Relaxation rate of a kinetically constrained spin chain

In equilibrium the sites of an infinite chain independently hold 0 or 1, with probabilities 1/3 and 2/3. Site i is redrawn at rate 1 in the surroundings 0·00, 0·11, 1·10, 1·11 and at rate 2 in the surroundings 1·00 (the dot is site i), and is frozen otherwise. Bound the generator's gap Δ.

All bounds are rounded outwards (lower ones down, upper ones up). The percentage width comes from the printed bounds, as does the percentage after “at least”, which is rounded down.

Minus the generator is H = Σhᵢ, where hᵢ = g(1 − average over site i), and the rate g depends on the context, which is written with a dot for that site. A site with 11 on its right is always mobile, so that string can spread to free any site, and only constants are invariant.

On 2 free sites (in parentheses) between fixed ones, the nonzero blocks of H are
0(00,01,10,11)00: [[4,−2,−2,0], [−1,1,0,0], [−1,0,5,−4], [0,0,−2,2]]/3, characteristic polynomial x(9x³ − 36x² + 37x − 6), eigenvalues 0, 0.199, 1.39, 2.41
0(00,10)01 (and 1 more with this spectrum): [[2,−2], [−1,1]]/3, eigenvalues 0, 1
0(00,01,10,11)11 (and 1 more with this spectrum): [[2,−2,0,0], [−1,3,0,−2], [0,0,2,−2], [0,−1,−1,2]]/3, characteristic polynomial x(x − 1)(3x² − 6x + 2), eigenvalues 0, (3 − √3)/3, 1, (3 + √3)/3
0(01,10,11)10 (and 1 more with this spectrum): [[2,0,−2], [0,2,−2], [−1,−1,2]]/3, eigenvalues 0, 2/3, 4/3
1(00,01,10,11)00: [[6,−2,−4,0], [−1,3,0,−2], [−2,0,6,−4], [0,−1,−2,3]]/3, characteristic polynomial x(9x³ − 54x² + 97x − 54), eigenvalues 0, 1.17, 1.57, 3.26
1(00,10)01: [[4,−4], [−2,2]]/3, eigenvalues 0, 2

On 3 free sites, the slowest blocks of H are
0(000,001,010,011,100,101,110,111)00: [[6,−2,−2,0,−2,0,0,0], [−1,1,0,0,0,0,0,0], [−1,0,5,−4,0,0,0,0], [0,0,−2,4,0,0,0,−2], [−1,0,0,0,7,−2,−4,0], [0,0,0,0,−1,3,0,−2], [0,0,0,0,−2,0,6,−4], [0,0,0,−1,0,−1,−2,4]]/3, eigenvalues 0, 0.213, 0.576, 1.23, 1.51, …
0(000,010,100,110)01: [[4,−2,−2,0], [−1,1,0,0], [−1,0,5,−4], [0,0,−2,2]]/3, characteristic polynomial x(9x³ − 36x² + 37x − 6), eigenvalues 0, 0.199, 1.39, 2.41
0(001,010,011,101,110,111)10: [[2,0,−2,0,0,0], [0,2,−2,0,0,0], [−1,−1,4,0,0,−2], [0,0,0,2,0,−2], [0,0,0,0,2,−2], [0,0,−1,−1,−1,3]]/3, eigenvalues 0, 1/3, 2/3 (×2), 4/3, 2
1(000,001,010,011,100,101,110,111)00: [[8,−2,−2,0,−4,0,0,0], [−1,1,0,0,0,0,0,0], [−1,0,7,−4,0,0,−2,0], [0,0,−2,4,0,0,0,−2], [−2,0,0,0,8,−2,−4,0], [0,0,0,0,−1,3,0,−2], [0,0,−1,0,−2,0,7,−4], [0,0,0,−1,0,−1,−2,4]]/3, eigenvalues 0, 0.247, 0.815, 1.42, 1.54, …

Upper bounds. A test function Σₓe^(ikx)uₓ gives Δ ≤ f/S, its Dirichlet form over its variance, per site. Below, [w] is 1 where the string w occurs and 0 elsewhere. For u = [001] at k = π/3, f sums probability × rate × |change|² over one direction of each move that contributes: 0(1→0)11 8/81 × 1/3 × 1; 00(1→0)00 2/243 × 1/3 × 1. S is the Fourier sum of the covariances at all distances, and both come from unrounded values. The best few distinct bounds from each length of string, with k the best multiple of π/2 or π/3 for each u:
u | mean | covariance at distance 0, 1, … | k | S | f | Δ ≤
[0] | 1/3 | 2/9 | 0 | 2/9 | 14/81 | 7/9
[00] | 1/9 | 8/81, 2/81 | 0 | 4/27 | 8/81 | 2/3
[01] | 2/9 | 14/81, −4/81 | π | 22/81 | 58/243 | 29/33
[001] | 2/27 | 50/729, −4/729, −4/729 | π/3 | 50/729 | 26/729 | 13/25
[100] | 2/27 | 50/729, −4/729, −4/729 | 0 | 34/729 | 2/81 | 9/17
[0010] | 2/81 | 158/6561, −4/6561, −4/6561, 8/6561 | 2π/3 | 182/6561 | 38/2187 | 57/91
[00101] | 4/243 | 956/59049, −16/59049, −16/59049, −16/59049, … | π/3 | 1004/59049 | 92/6561 | 207/251
[001001] | 4/729 | 0.00546, −16/531441, −16/531441, 0.000376, … | 2π/3 | 3364/531441 | 328/59049 | 738/841
Optimizing u on 2, 3, 7, 9 sites (2, 4, 64, 256 parameters, 0.5 s) gives Δ ≤ 0.637, 0.429, 0.3253, 0.3247 at k = 0.

Lower bounds. Let εₘ be the least nonzero level of m consecutive terms with the worst fixed boundary. Terms more than 2 apart commute, so their products are ≥ 0, and ‖h‖ ≤ 2. Squaring the block and adding its translates, as Knabe did, then gives Δ ≥ (mεₘ − 2² × 2)/(m − 2), which no length below makes positive. More flexibly, a semidefinite program makes Σᵢⱼhᵢhⱼ/(m − |i − j|) − γΣhᵢ/m + Y⊗1 − 1⊗Y ≥ 0 on the block, where Y acts on the excited states of m − 1 terms, within each class of strings that they connect. Over all translates Y cancels and only distant products are missing, so H² ≥ γH and Δ ≥ γ.
m | largest matrix | εₘ ≥ | that boundary | unknowns in Y | γ | seconds
3 | 8 | 0.1986 | 0…01 | 33 | fails (≈ −0.21) | 0.04
4 | 16 | 0.1986 | 0…10 | 162 | 0.193 | 0.1
5 | 32 | 0.1986 | 0…01 | 712 | 0.306 | 0.4
6 | 64 | 0.2131 | 0…01 | 2976 | 0.3226 | 8
7 | 128 | 0.2366 | 0…01 | – | not run | 0.08
8 | 256 | 0.2371 | 0…01 | – | not run | 0.2

What mattered at m = 5. Each version of that inequality is limited by a worst block state (uncertified), whose products at distance 0, 1, … add up to about the best γ, in units of its energy. With Y = 0 it has 22, 14, 64, ≈0, ≈0% of its energy on successive terms, whereas Y forces equal shares.
version | % of its energy in the leading contexts | products by distance | γ
Y = 0 | 0·00: 73, 1·00: 25, 1·10: 1, 1·11: 1 | 1.256, −0.288, −1.273, ≈0, ≈0 | none
no products beyond distance 2 | 0·11: 32, 0·00: 26, 1·11: 24, 1·00: 10, the rest: 8 | 1.102, −0.307, −0.644 | 0.151
full | 0·11: 45, 1·11: 22, 0·00: 17, 1·00: 9, the rest: 7 | 1.094, −0.241, −0.597, 0.038, 0.014 | 0.306

So 0.3226 ≤ Δ ≤ 0.3247, a width of 0.65% of the upper bound. The level ε₈ ≤ 0.2372, with ≈0, <1, 19, 15, 66, ≈0, ≈0, ≈0% of its energy on successive terms, lies at least 26% below Δ: the ends put it inside the bulk gap.